Three strictly correlated electrons in a dot of 13 squares

In the continuous plane, the density ρ is constant on unit squares, listed with their lowest corners: A (0,0) 0.1, B (1,0) 0.1, C (2,0) 0.2, D (3,0) 0.3, E (0,1) 0.1, F (1,1) 0.15, G (2,1) 0.3, H (3,1) 0.95, J (0,2) 0.1, K (1,2) 0.1, L (2,2) 0.2, M (3,2) 0.3, P (2,3) 0.1. Pairs at distance d repel with w = 1/d. V is the least mean repulsion of any plan, a joint distribution of the 3 positions with density ρ.

Bounds on V are rounded outwards (lower ones down, upper ones up). Gaps come from the printed numbers.

With ∫rρ = (8.1, 4.7) and ∫r²ρ = 34.500, the mean d² of a pair is at most (34.500 − 87.7/3) ≈ 5.267, which would need a fixed centre of mass. As w is falling and convex in d², V ≥ 1.307.

A plan on cell centres becomes a continuous one, with the same distances, when all particles slide together across their cells. This one gives V ≤ 1.831:
probability | cells | d² | repulsion, rounded
0.1 | AGH | 5, 10, 1 | 0.447 + 0.316 + 1.000 = 1.763
0.1 | BHM | 5, 8, 1 | 0.447 + 0.354 + 1.000 = 1.801
0.1 | CHL | 2, 4, 2 | 0.707 + 0.500 + 0.707 = 1.914
0.1 | CHP | 2, 9, 5 | 0.707 + 0.333 + 0.447 = 1.487
0.05 | DFH | 5, 1, 4 | 0.447 + 1.000 + 0.500 = 1.947
0.05 | DGM | 2, 4, 2 | 0.707 + 0.500 + 0.707 = 1.914
0.1 | DHK | 1, 8, 5 | 1.000 + 0.354 + 0.447 = 1.801
0.1 | DHL | 1, 5, 2 | 1.000 + 0.447 + 0.707 = 2.154
0.05 | EGH | 4, 9, 1 | 0.500 + 0.333 + 1.000 = 1.833
0.05 | EHM | 9, 10, 1 | 0.333 + 0.316 + 1.000 = 1.649
0.1 | FHM | 4, 5, 1 | 0.500 + 0.447 + 1.000 = 1.947
0.1 | GHJ | 1, 5, 10 | 1.000 + 0.447 + 0.316 = 1.763

For a lower bound, take any plan and round each coordinate up or down at random, independently and without bias, to a mesh of spacing h. That adds a variance of h²/6 on average, so if w″ ≤ κ the repulsion rises by at most κh²/6 for each pair and axis, or κh² in all. Lowering 1/d to (3c² − d²)/(2c³) for d < c makes κ = 2/c³. Whatever the plan, each cell's weight goes equally to its corners, giving node occupations m. So for any potential u on the nodes, the rounded plan costs at least the mesh bound, Σmu + min(repulsion − Σu), minimized over all their configurations. For h = 1 and c = 2.1, with an optimal u rounded:
y = 0, x = 0, 1, 2, 3, 4: m = 0.025, 0.05, 0.075, 0.125, 0.075; u = 0, 0.16, 0.32, 0.395, 0.318
y = 1, x = 0, 1, 2, 3, 4: m = 0.05, 0.1125, 0.1875, 0.4375, 0.3125; u = 0.056, 0.27, 0.535, 0.647, 0.51
y = 2, x = 0, 1, 2, 3, 4: m = 0.05, 0.1125, 0.1875, 0.4375, 0.3125; u = 0.056, 0.278, 0.537, 0.655, 0.51
y = 3, x = 0, 1, 2, 3, 4: m = 0.025, 0.05, 0.1, 0.15, 0.075; u = 0, 0.168, 0.352, 0.397, 0.328
y = 4, x = 2, 3: m = 0.025, 0.025; u = 0.101, 0.135
Rounded down, Σmu is 1.3955 and the minimum is −0.0494, with particles at (3, 0), (2, 2) and (4, 3).

Finer meshes, with upper bounds from sliding plans across cells of side h (the best of which stands for V in gap/V), give
h | nodes | c | mesh bound | κh², rounded up | V ≥ | V ≤ | gap/V | time
1 | 22 | 2.1 | 1.346 | 0.216 | 1.130 | 1.831 | 44% | 0.02 s
1/2 | 69 | 1.7 | 1.481 | 0.102 | 1.379 | 1.628 | 16% | 0.06 s
1/3 | 142 | 1.5 | 1.528 | 0.066 | 1.462 | 1.603 | 8.9% | 0.3 s
1/4 | 241 | 1.5 | 1.533 | 0.038 | 1.495 | 1.592 | 6.1% | 1 s
1/6 | 517 | 1.4 | 1.553 | 0.021 | 1.532 | 1.586 | 3.4% | 15 s

Averages over the finest plan (uncertified):
one electron in | the others' centre | nearest neighbour
A, around (0.5, 0.5) | (3.3, 1.6) | 2.7
B, around (1.5, 0.5) | (3.3, 2.0) | 2.0
C, around (2.5, 0.5) | (3.0, 2.1) | 1.6
D, around (3.5, 0.5) | (2.4, 1.9) | 1.4
E, around (0.5, 1.5) | (3.4, 1.5) | 2.6
F, around (1.5, 1.5) | (3.5, 1.5) | 1.8
G, around (2.5, 1.5) | (2.8, 1.7) | 1.4
H, around (3.5, 1.5) | (2.3, 1.6) | 1.4
J, around (0.5, 2.5) | (3.3, 1.4) | 2.7
K, around (1.5, 2.5) | (3.4, 1.2) | 2.0
L, around (2.5, 2.5) | (2.9, 0.9) | 1.6
M, around (3.5, 2.5) | (2.3, 1.2) | 1.4
P, around (2.5, 3.5) | (3.0, 1.3) | 2.2